Classical Heisenberg spins on the honeycomb lattice, with J₁, J₂, J₃ and J₅

The infinite honeycomb lattice consists of the integer points (x, y) with x − y not divisible by 3, with metric R² = x² + xy + y². Each site has a classical unit vector S in three dimensions, and H = Σ J Sᵢ·Sⱼ, counting each pair once, with couplings labelled by symmetry class.

class | R² | example | pairs per site
1 | 1 | (1,0) to (0,1) | 3/2
2 | 3 | (2,0) to (0,1) | 3
3 | 4 | (−1,0) to (1,0) | 3/2
5 | 9 | (−2,0) to (1,0) | 3

Bound the ground-state energy per site, E₀, for (J₁, J₂, J₃, J₅) = (−3, −1, 1, 1), (−5, 2, 2, −1), (−3, −3, 1, −2) and (−6, 4, 5, 4).

Decimal bounds are rounded outwards (lower ones down, upper ones up). The field that saturates the spins is rounded up, and gaps come from the printed bounds.

The Luttinger–Tisza method relaxes |S| = 1 on every site to ⟨|S|²⟩ = 1 on average. The energy is then a quadratic form in Fourier modes, so E₀ ≥ min λ(k), where λ is the lowest eigenvalue of Λ = ½ Σ J e^(ik·r), summed over the separations r from one sublattice to another. Here k·r = ux + vy, and the sublattices are those of (0,1) and (1,0). The nonzero upper entries are
Λ₁₁ = Λ₂₂ = J₂(cos(2u−v) + cos(u+v) + cos(u−2v)) + J₅(cos 3u + cos(3u−3v) + cos 3v)
Λ₁₂ = (1/2)J₁(e^(i(u−v)) + e^(iv) + e^(−iu)) + (1/2)J₃(e^(2iu) + e^(−2iv) + e^(i(−2u+2v)))

Symmetric points of the zone, with some exact eigenvalues, are:
k₁ = (0°, 0°): (6J₂ + 6J₅ − 3J₁ − 3J₃)/2, (3J₁ + 6J₂ + 3J₃ + 6J₅)/2
k₂ = (120°, 0°): (6J₅ − 3J₂)/2 (×2)
k₃ = (120°, 60°): (J₁ − 2J₂ − 3J₃ − 2J₅)/2, (3J₃ − J₁ − 2J₂ − 2J₅)/2

For (−3, −1, 1, 1), in terms of each class's mean C = ⟨Sᵢ·Sⱼ⟩, the energy per site is E = −(9/2)C₁ − 3C₂ + (3/2)C₃ + 3C₅ ≥ −12. A squared sum of the spins a, b, c, … of a cluster is never negative, and averaging it over the cluster's symmetry images constrains these means. Brackets give the classes of its pairs. Elaborate squares can do better than simple ones, but are listed only where they match the best bound from λ.
On the centred triangle a (−1,0), b (2,0), c (0,1), d (−1,3) [ac, bc, cd in class 2; ab, ad, bd in 5], ⟨|a + b − c + d|²⟩ = 4 − 6C₂ + 6C₅, so L₁ = 2 − 3C₂ + 3C₅ ≥ 0.
On the rectangle a (0,−1), b (−1,0), c (1,0), d (0,1) [ab, cd in 1; ac, bd in 2; ad, bc in 3], ⟨|b + c − a − d|²⟩ = 4 − 4C₁ − 4C₂ + 4C₃, so L₂ = 1 − C₁ − C₂ + C₃ ≥ 0.
On the centred triangle a (1,−1), b (1,0), c (2,0), d (0,1) [ab, bc, bd in 1; ac, ad, cd in 2], L₃ = ⟨|a − 2b + c + d|²⟩ = 7 − 12C₁ + 6C₂ ≥ 0. So E + 21/4 = L₁ + (3/2)L₂ + (1/4)L₃ ≥ 0.
In floating point, λ = −3, 9/2, −3 at the symmetric points. The least found is −5.1623, at k = (−30°, 30°). A grid of N steps along each reciprocal period misses at most B(2π/N)²/8, where B sums bounds on Λ's second derivatives in those phases. With B = 62/3, the grids N = 8, 64, 8192 (refined only where needed, in interval arithmetic) each have the least λ = −5.16228, and so prove E₀ ≥ −6.8, −5.188, −5.1623, in 0.2 s.
Coplanar spins at azimuth k·r + φ on the site at r (one φ for each sublattice), with k = (−60°, −30°), φ = (0°, 11.6°), all at polar angle 90° (as whenever none is given), have C = (0.73780, 1/3, 0.10522, −1/3) and E ≤ −5.1622. So −5.1623 ≤ E₀ ≤ −5.1622. Relative to the size of the upper bound, the gaps were 132% (bonds), 1.7% (squares) and 0.0019% (Luttinger–Tisza, all from the grid and rounding). The lower bound used only ⟨|S|²⟩ = 1, so it holds for every mode. The uniform mode has eigenvalue −3, so at magnetization M, E ≥ −5.1623 + 2.1623M², and a field h ≥ 4.33, which adds −hM, saturates the spins.

For (−5, 2, 2, −1), E = −(15/2)C₁ + 6C₂ + 3C₃ − 3C₅ ≥ −39/2.
On (−1,0), (1,0), (2,0) [bc in 1; ab in 3; ac in 5], L₄ = ⟨|a + b − c|²⟩ = 3 − 2C₁ + 2C₃ − 2C₅ ≥ 0.
On the sites of L₃, ⟨|a − b + c + d|²⟩ = 4 − 6C₁ + 6C₂, so L₅ = 2 − 3C₁ + 3C₂ ≥ 0.
On (2,0), (0,1), (1,2) [all pairs in class 2], ⟨|a + b + c|²⟩ = 3 + 6C₂, so L₆ = 1 + 2C₂ ≥ 0. So E + 33/4 = (3/2)L₄ + (3/2)L₅ + (3/4)L₆ ≥ 0.
Here λ = −3/2, −6, −13/2 at the symmetric points. The least found is −7.4057, at k = (97.8°, −22.2°). With B = 86/3, the grids N = 8, 64, 8192 have the least λ = −7.2782, −7.3999, −7.40569, and so prove E₀ ≥ −9.5, −7.435, −7.4057.
Coplanar spins with k = (97.8°, −22.2°), φ = (0°, 60°) have C = (0.193437, −0.443873, −0.499127, 0.598099) and E ≤ −7.4056. So −7.4057 ≤ E₀ ≤ −7.4056. The gaps were 163% (bonds), 11% (squares) and 0.0014% (Luttinger–Tisza, all from the grid and rounding).

For (−3, −3, 1, −2), E = −(9/2)C₁ − 9C₂ + (3/2)C₃ − 6C₅ ≥ −21. Better, E + 18 = (3/2)L₂ + 3(1 − C₁) + (15/2)(1 − C₂) + 6(1 − C₅) ≥ 0.
Here λ = −18, −3/2, 2 at the symmetric points. The least found is −18, at k₁.
Collinear spins with k = (0°, 0°), φ = (0°, 0°) have C = (1, 1, 1, 1) and E = −18. So E₀ = −18. The gaps were 17% (bonds) and 0 (squares).

For (−6, 4, 5, 4), E = −9C₁ + 12C₂ + (15/2)C₃ + 12C₅ ≥ −81/2.
On the sites of L₁, ⟨|a + b + c + d|²⟩ = 4 + 6C₂ + 6C₅, so L₇ = 2 + 3C₂ + 3C₅ ≥ 0. So E + 37/2 = (9/2)L₂ + (3/2)L₅ + 4L₇ + 3(1 + C₃) ≥ 0.
Here λ = 45/2, 6, −37/2 at the symmetric points. The least found is −37/2, at k₃.
Collinear spins with k = (180°, 0°), φ = (0°, 180°) have C = (1/3, −1/3, −1, −1/3) and E = −37/2. So E₀ = −37/2. The gaps were 119% (bonds) and 0 (squares).